Three lower bounds compared for a quadratic-plus-quartic potential in two dimensions

(a) A particle in two dimensions has H = −∇² + V with V = r⁴/2 + 4r² (ħ²/2m = 1). E₀ is its lowest energy with angular momentum ℓ = 1. Bound E₀ by a solvable potential, by a factorization and by Temple's inequality.
(b) As in (a), with ℓ = 2.

Bounds are rounded outwards (lower ones down, upper ones up). Gaps, percentages and ratios of misses come from the rounded numbers as printed.

(a) Writing ψ = re^(iθ)f(r) makes f a radial function in 4 dimensions, with ∇²f = f″ + 3f′/r and weight r³.

The harmonic potential V₀ = 81r²/16 has levels eₙ = (9/4)(4n + 4). Since
  V − V₀ + 289/512 = r⁴/2 − 17r²/16 + 289/512 = (1/2)(r² − 17/16)² ≥ 0
min–max gives E₀ ≥ 9 − 289/512 = 4319/512.

For real W(r), integrating ‖f′ + Wf‖² by parts gives H = A†A + U, with A = d/dr + W and U = V + div W − W², where div W = W′ + 3W/r (it is enough to treat f that vanish near r = 0). As A†A ≥ 0, E₀ ≥ inf U, and a number lies under U if the difference can be written with no negative term. With W = br² + ar, U = (1/2 − b²)r⁴ − 2abr³ + (4 − a²)r² + 5br + 4a, and inf U is largest near a = 2.14 and b = 0.116. For W = 2r²/15 + 32r/15,
  div W = 2r/3 + 128/15 and W² = 4r⁴/225 + 128r³/225 + 1024r²/225
  U = 217r⁴/450 − 128r³/225 − 124r²/225 + 2r/3 + 128/15
  U − 128/15 = 217r⁴/450 − 128r³/225 − 124r²/225 + 2r/3 = r(r − 6/5)²(217r/450 + 20213/87750) + (31423/87750)r(r − 324/335)² ≥ 0
so E₀ ≥ 128/15 > 8.5333.

Let E₁ be the next level in this sector. The harmonic potential V₀ = 25r²/4 has levels eₙ = (5/2)(4n + 4). Since
  V − V₀ + 81/32 = r⁴/2 − 9r²/4 + 81/32 = (1/2)(r² − 9/4)² ≥ 0
min–max gives E₁ ≥ 20 − 81/32 = 559/32 > 17. If E₁ ≥ ρ, then (H − E₀)(H − ρ) ≥ 0, so a state of mean energy η < ρ and variance σ² gives Temple's bounds η − σ²/(ρ − η) ≤ E₀ ≤ η.

For f = φ = e^(−7r²/6), (H − 28/3)f = (r⁴/2 − 13r²/9)φ. Averaging over the normalized φ², ⟨rⁿ⁺²⟩/⟨rⁿ⟩ = 3(n + 4)/14, so ⟨r²⟩ = 6/7, ⟨r⁴⟩ = 54/49, ⟨r⁶⟩ = 648/343 and ⟨r⁸⟩ = 9720/2401. Then
  (f, (H − 28/3)f) = ⟨r⁴/2 − 13r²/9⟩ = 27/49 − 26/21 = −101/147
  ‖(H − 28/3)f‖² = ⟨r⁸/4 − 13r⁶/9 + 169r⁴/81⟩ = 2430/2401 − 936/343 + 338/147 = 4196/7203
so η = 28/3 − 101/147 = 1271/147 and σ² = 4196/7203 − (101/147)² = 341/3087. Thus E₀ ≥ 1271/147 − (341/3087)/(17 − 1271/147) > 8.6330.

So 8.6330 ≤ E₀ ≤ 8.6463, a gap of 0.15% of the height above the bottom of the well. Numerically (uncertified) E₀ ≈ 8.64013. On the same scale the lower bounds 8.4355, 8.5333 and 8.6330 miss it by 2.4%, 1.2% and 0.083%, and the upper by 0.071%. Here Temple's inequality comes 0.10683/0.00713 ≈ 15 times closer than the factorization.

(b) Writing ψ = r²e^(2iθ)f(r) makes f a radial function in 6 dimensions, with ∇²f = f″ + 5f′/r and weight r⁵.

The harmonic potential V₀ = 49r²/9 has levels eₙ = (7/3)(4n + 6). Since
  V − V₀ + 169/162 = r⁴/2 − 13r²/9 + 169/162 = (1/2)(r² − 13/9)² ≥ 0
min–max gives E₀ ≥ 14 − 169/162 = 2099/162.

For real W(r), integrating ‖f′ + Wf‖² by parts gives H = A†A + U, with A = d/dr + W and U = V + div W − W², where div W = W′ + 5W/r (it is enough to treat f that vanish near r = 0). With W = br² + ar, U = (1/2 − b²)r⁴ − 2abr³ + (4 − a²)r² + 7br + 6a, and inf U is largest near a = 2.18 and b = 0.131. For W = 3r²/25 + 11r/5,
  div W = 21r/25 + 66/5 and W² = 9r⁴/625 + 66r³/125 + 121r²/25
  U = 607r⁴/1250 − 66r³/125 − 21r²/25 + 21r/25 + 66/5
  U − 327/25 = r(r − 5/4)²(607r/1250 + 343/500) + (93/800)(r − 1)² + r/1600 + 3/800 ≥ 0
so E₀ ≥ 327/25 = 13.08.

The harmonic potential V₀ = 25r²/4 has levels eₙ = (5/2)(4n + 6). Since
  V − V₀ + 21/8 = r⁴/2 − 9r²/4 + 21/8 = (1/2)(r² − 9/4)² + 3/32 ≥ 0
min–max gives E₁ ≥ 25 − 21/8 = 179/8.

For f = φ = e^(−7r²/6), (H − 14)f = (r⁴/2 − 13r²/9)φ. Averaging over the normalized φ², ⟨rⁿ⁺²⟩/⟨rⁿ⟩ = 3(n + 6)/14, so ⟨r²⟩ = 9/7, ⟨r⁴⟩ = 108/49, ⟨r⁶⟩ = 1620/343 and ⟨r⁸⟩ = 29160/2401. Then
  (f, (H − 14)f) = ⟨r⁴/2 − 13r²/9⟩ = 54/49 − 13/7 = −37/49
  ‖(H − 14)f‖² = ⟨r⁸/4 − 13r⁶/9 + 169r⁴/81⟩ = 7290/2401 − 2340/343 + 676/147 = 5854/7203
so η = 14 − 37/49 = 649/49 and σ² = 5854/7203 − (37/49)² = 1747/7203. Thus E₀ ≥ 649/49 − (1747/7203)/(179/8 − 649/49) > 13.2183.

So 13.2183 ≤ E₀ ≤ 13.2449, a gap of 0.20% of the height above the bottom of the well. Numerically (uncertified) E₀ ≈ 13.23247. On the same scale the lower bounds 12.9567, 13.0800 and 13.2183 miss it by 2.1%, 1.2% and 0.11%, and the upper by 0.094%. Here Temple's inequality comes 0.15247/0.01417 ≈ 11 times closer than the factorization.